Is Seidl's plan optimal for five particles with a Gaussian repulsion?

On a continuous line, the unit cells from x = 0 to 9 have constant densities ρ = A 0.9, B 0.65, C 0.25, D 0.25, E 0.65, F 0.9, G 0.8, H 0.4, J 0.2. Pairs at distance d repel with w = exp(−d²/4). V is the least mean repulsion of any plan, a joint distribution of the 5 positions with density ρ.

Bounds on V are rounded outwards (lower ones down, upper ones up), and percentages come from the printed numbers. Numbers after “at least” are rounded down, and those after “within” up, as is the constant κ.

With ∫xρ = 20.7 and ∫x²ρ ≈ 117.867, the mean d² of a pair is at most (1/2)(117.867 − 428.49/5) ≈ 16.08, which would need a fixed centre of mass. As w is falling and convex in d², V ≥ 0.179.

The running totals of ρ are 0.9, 1.55, 1.8, 2.05, 2.7, 3.6, 4.4, 4.8, 5. Seidl's plan puts particles where they reach t, t + 1, t + 2, t + 3 and t + 4, for t uniform in (0, 1), moving linearly through
t | positions | repulsion, at the unrounded positions
0 | 0, 1.15, 3.8, 5.33, 6.5 | 2.361
0.05 | 0.06, 1.23, 4, 5.39, 6.56 | 2.410
0.4 | 0.44, 1.77, 4.54, 5.78, 7 | 2.416
0.55 | 0.61, 2, 4.77, 5.94, 7.38 | 2.290
0.6 | 0.67, 2.2, 4.85, 6, 7.5 | 2.229
0.7 | 0.78, 2.6, 5, 6.13, 7.75 | 2.128
0.8 | 0.89, 3, 5.11, 6.25, 8 | 2.054
0.9 | 1, 3.4, 5.22, 6.38, 8.5 | 1.905
1 | 1.15, 3.8, 5.33, 6.5, 9 | 1.861
Integrating over t gives V ≤ 2.24078. The plan would be optimal if w were convex in d, but w is concave below d ≈ 1.41. The tangent at d = 2.25 stays under w down to 0, and using it on that stretch makes w convex and gives V ≥ 2.05511. The two differ because neighbours come within 1.13.

A plan on cell centres becomes a continuous one, with the same distances, when all particles slide together across their cells. This one gives V ≤ 2.345:
probability | cells | d | repulsion, rounded
0.05 | ABDFG | 1, 3, 5, 6, 2, 4, 5, 2, 3, 1 | 2.526
0.15 | ABEFG | 1, 4, 5, 6, 3, 4, 5, 1, 2, 1 | 2.850
0.3 | ABEFH | 1, 4, 5, 7, 3, 4, 6, 1, 3, 2 | 2.175
0.05 | ABEGG | 1, 4, 6, 6, 3, 5, 5, 2, 2, 0 | 2.642
0.15 | ACEGG | 2, 4, 6, 6, 2, 4, 4, 2, 2, 0 | 2.527
0.1 | ACFFH | 2, 5, 5, 7, 3, 3, 5, 0, 2, 2 | 2.320
0.1 | ADFGJ | 3, 5, 6, 8, 2, 3, 5, 1, 3, 2 | 1.835
0.1 | BDFGJ | 2, 4, 5, 7, 2, 3, 5, 1, 3, 2 | 2.115

For a lower bound, take any plan and round each coordinate up or down at random, independently and without bias, to a mesh of spacing h. That adds a variance of h²/6 on average, so if w″ ≤ κ the repulsion rises by at most κh²/6 for each pair, or 5κh²/3 in all. Here w″ peaks at d² = 6, and κ = 0.224 suffices. Whatever the plan, each cell's weight goes equally to its ends, giving node occupations m. So for any potential u on the nodes, the rounded plan costs at least the mesh bound, Σmu + min(repulsion − Σu), minimized over all their configurations. For h = 1, with an optimal u rounded:
x = 0, 1, 2, 3, 4, 5, 6, 7, 8, 9: m = 0.45, 0.775, 0.45, 0.25, 0.45, 0.775, 0.85, 0.6, 0.3, 0.1; u = 0.244, 0.674, 0.662, 0.603, 0.867, 1.19, 1.219, 0.955, 0.351, 0
Rounded down, Σmu is 4.1076 and the minimum is −1.9221, with particles at 1, 1, 4, 6 and 7.

Finer meshes, with upper bounds from sliding plans across cells of side h (the best of which stands for V in gap/V), give
h | nodes | mesh bound | 5κh²/3, rounded up | V ≥ | V ≤ | gap/V | time
1 | 10 | 2.185 | 0.374 | 1.811 | 2.345 | 24% | 0.03 s
1/2 | 19 | 2.221 | 0.094 | 2.127 | 2.257 | 5.8% | 0.09 s
1/4 | 37 | 2.226 | 0.024 | 2.202 | 2.236 | 1.5% | 1 s
1/8 | 73 | 2.2276 | 0.0059 | 2.2217 | 2.2300 | 0.37% | 23 s

In the finest mesh plan, particles can coincide, and the centre of mass has variance 0.20, against 0.25 in Seidl's. A particle's mean distance to its nearest neighbour, by its cell, is (uncertified)
cell | A | B | C | D | E | F | G | H | J
Seidl's plan | 1.51 | 1.46 | 1.75 | 1.75 | 1.25 | 1.18 | 1.17 | 1.49 | 2.13
mesh plan | 1.68 | 1.16 | 1.88 | 1.83 | 1.30 | 0.93 | 0.86 | 1.78 | 2.19

The best of these bounds are 2.2217 ≤ V ≤ 2.2300, so Seidl's plan is too high by at least 0.48%. Changing the range in w = exp(−d²/s), and taking the better of the mesh h = 1/8 and the bounds from Seidl's plan:
s | V ≥ | V ≤ | Seidl's plan | which is
0.25 | 0.005785 | 0.005786 | 0.005786 | optimal, as the tangent at d = 0.57 leaves w unchanged at all its distances
1 | 0.506144 | 0.506145 | 0.506145 | within 0.00020%, but not proved optimal
9 | 3.7351 | 3.7393 | 3.7772 | too high by at least 1.0%
36 | 6.8994 | 6.9012 | 6.9700 | too high by at least 0.99%